Two-sided bounds on the π ionization energies of cyclobutenedione

Cyclobutenedione, C₄H₂O₂, is the planar ring C(O)–C(O)–CH–CH, numbered 1 to 4 in that order, with O5 on C1 and O6 on C2. The ring atoms lie on a circle in the yz plane, with z pointing from its centre to the middle of C1–C2 and numbers increasing from +z towards +y, and outside bonds are radial. Its bonds, and their symmetric copies, are C1–C2 = 1.58, C2–C3 = 1.51, C3–C4 = 1.36, C1–O5 = 1.19 and C–H = 1.09 Å. Ĥ is the Coulomb Hamiltonian of 6 π electrons (36 more are frozen) in 6 orbitals: π₁² π₂² π₃² of Hartree–Fock (RHF) in cc-pVDZ, and the 3 virtual π combinations closest to the STO-3G space. Its rounded integrals define a finite-basis problem, not the continuum one. Energies are in eV, with totals counted from E(RHF) = −302.320 Eh. The Fock levels are π₁ −16.64 (23% each on C1 and C2), π₂ −14.67 (34% each on O5 and O6), π₃ −11.57 (37% each on C3 and C4), π₄ 4.12 (33% each on C3 and C4), π₅ 4.82 (27% each on C1 and C2) and π₆ 10.67 (25% each on C1 and C2). Percentages are uncertified weights of orbitals on atoms and, below, of vectors in excitations i → a of the RHF determinant (only the largest are listed).

ψ is the lowest of 92 ¹A₁ states (in C₂v). Bound the vertical ionization energies I₁ ≤ I₂ ≤ …, counted within each symmetry, to ²B₁ and ²A₂ states of C₄H₂O₂⁺ in the same orbitals, with trial spaces of up to n + 1 holes and n particles (1h, 2h1p, …) and sharp floors under higher levels. Bounds are rounded outwards. Widths are taken from the printed bounds; other table entries, intermediate steps and diagnostics use unrounded values.

As exceptions, the intervals for I + ε and comparisons between bounds come from the printed numbers. In the tables, the Ritz value θ₁ is an upper bound, and so is rounded up.

A converged Temple bound fixes ψ's energy at −2.0793. Counted from there, Ritz values θ_j are upper bounds on I_j. Let W be the Gram matrix of their residuals, with W₁₁ = σ₁². Let β_m be level m + 1, rounded down after an untimed diagonalization and proved by a Cholesky factorization, so that I_(m+1) ≥ β_m. If θ_m < β_m, the eigenvalues of the m×m matrix θ_j δ_jk − W_jk/√((β_m − θ_j)(β_m − θ_k)) are lower bounds on I₁ to I_m (Lehmann; Temple for m = 1).

²B₁ has 105 states, beginning with 88% π₃ hole, 66% π₁ hole, 20% π₃² → π₅ and 57% π₂ π₃ → π₄, and β₁ = 15.45, β₂ = 18.96 and β₃ = 20.74. The bare π₃ hole has θ = 11.570 + 2.079, and 25% of its variance is from 2h1p terms; its largest part is 19% π₁ π₂ π₃ → π₅ π₆. At 3h2p, θ₁ = 11.452, θ₂ = 15.751, W₁₁ = 4.171, W₂₂ = 8.395 and |W₁₂| = 0.6860. Temple gives I₁ ≥ 11.452 − 4.171/(15.45 − 11.452) ≈ 10.40. For m = 2 the diagonal is 11.452 − 4.171/7.508 = 10.90 and 15.751 − 8.395/3.209 = 13.13, and the coupling 0.6860/√(7.508×3.209) = 0.140, so I₁ ≥ 10.88 and I₂ ≥ 13.14.
space | size | ms | θ₁ | σ₁ | I₁ ≥ (m = 1) | I₁ ≥ (m = 2) | I₁ ≥ (m = 3) | I₂ without β₁
1h | 2 | 0.5 | 13.65 | 6.72 | −11.40 | −160 | – | [5.16, 18.72]
2h1p | 15 | 0.4 | 12.91 | 6.14 | −1.90 | 1.94 | – | [7.08, 16.87]
3h2p | 53 | 0.6 | 11.46 | 2.04 | 10.40 | 10.88 | 9.53 | [13.14, 15.76]
4h3p | 90 | 1 | 11.39 | 1.47 | 10.85 | 11.09 | 11.15 | [15.18, 15.50]
5h4p | 104 | 1 | 11.3454 | 0.0924 | 11.3432 | 11.3442 | 11.3444 | [15.447, 15.458]
At 4h3p, m = 3 is 2.2 times as tight as Temple. At 3h2p, m = 3 is 1.8 times looser than Temple.

²A₂ has 105 states, beginning with 78% π₂ hole, 61% π₃² → π₄, 26% π₂ π₃ → π₅ and 22% π₂ π₃ → π₅, and β₁ = 18.06, β₂ = 20.30 and β₃ = 21.23. The bare π₂ hole has θ = 14.675 + 2.079, and 33% of its variance is from 2h1p terms; its largest part is 12% π₂ π₃² → π₄². At 2h1p, Temple gives I₁ ≥ 15.146 − 5.446²/(18.06 − 15.146) ≈ 4.96.
space | size | ms | θ₁ | σ₁ | I₁ ≥ (m = 1) | I₁ ≥ (m = 2) | I₁ ≥ (m = 3)
1h | 1 | 0.4 | 16.76 | 6.76 | −18.20 | – | –
2h1p | 15 | 0.4 | 15.15 | 5.45 | 4.96 | −58.34 | –
3h2p | 52 | 0.6 | 14.06 | 2.71 | 12.21 | 5.03 | −279
4h3p | 90 | 1 | 13.86 | 1.12 | 13.55 | 13.65 | 13.66
5h4p | 103 | 1 | 13.828 | 0.278 | 13.809 | 13.816 | 13.817
At 5h4p, m = 3 is 1.7 times as tight as Temple. At 3h2p, m = 3 is 160 times looser than Temple.

The best bounds, including those from β, compare with Koopmans' theorem (ε is the Fock level, as rounded) as follows, for the distinct tabulated levels enclosed to within 2 eV:
state | largest part | I | width/I | Koopmans' −ε | I + ε
1 ²B₁ | 88% π₃ hole | [11.3444, 11.3454] | 0.0088% | 11.57 | [−0.2256, −0.2246]
1 ²A₂ | 78% π₂ hole | [13.817, 13.828] | 0.080% | 14.67 | [−0.853, −0.842]
2 ²B₁ | 66% π₁ hole | [15.45, 15.458] | 0.052% | 16.64 | [−1.190, −1.182]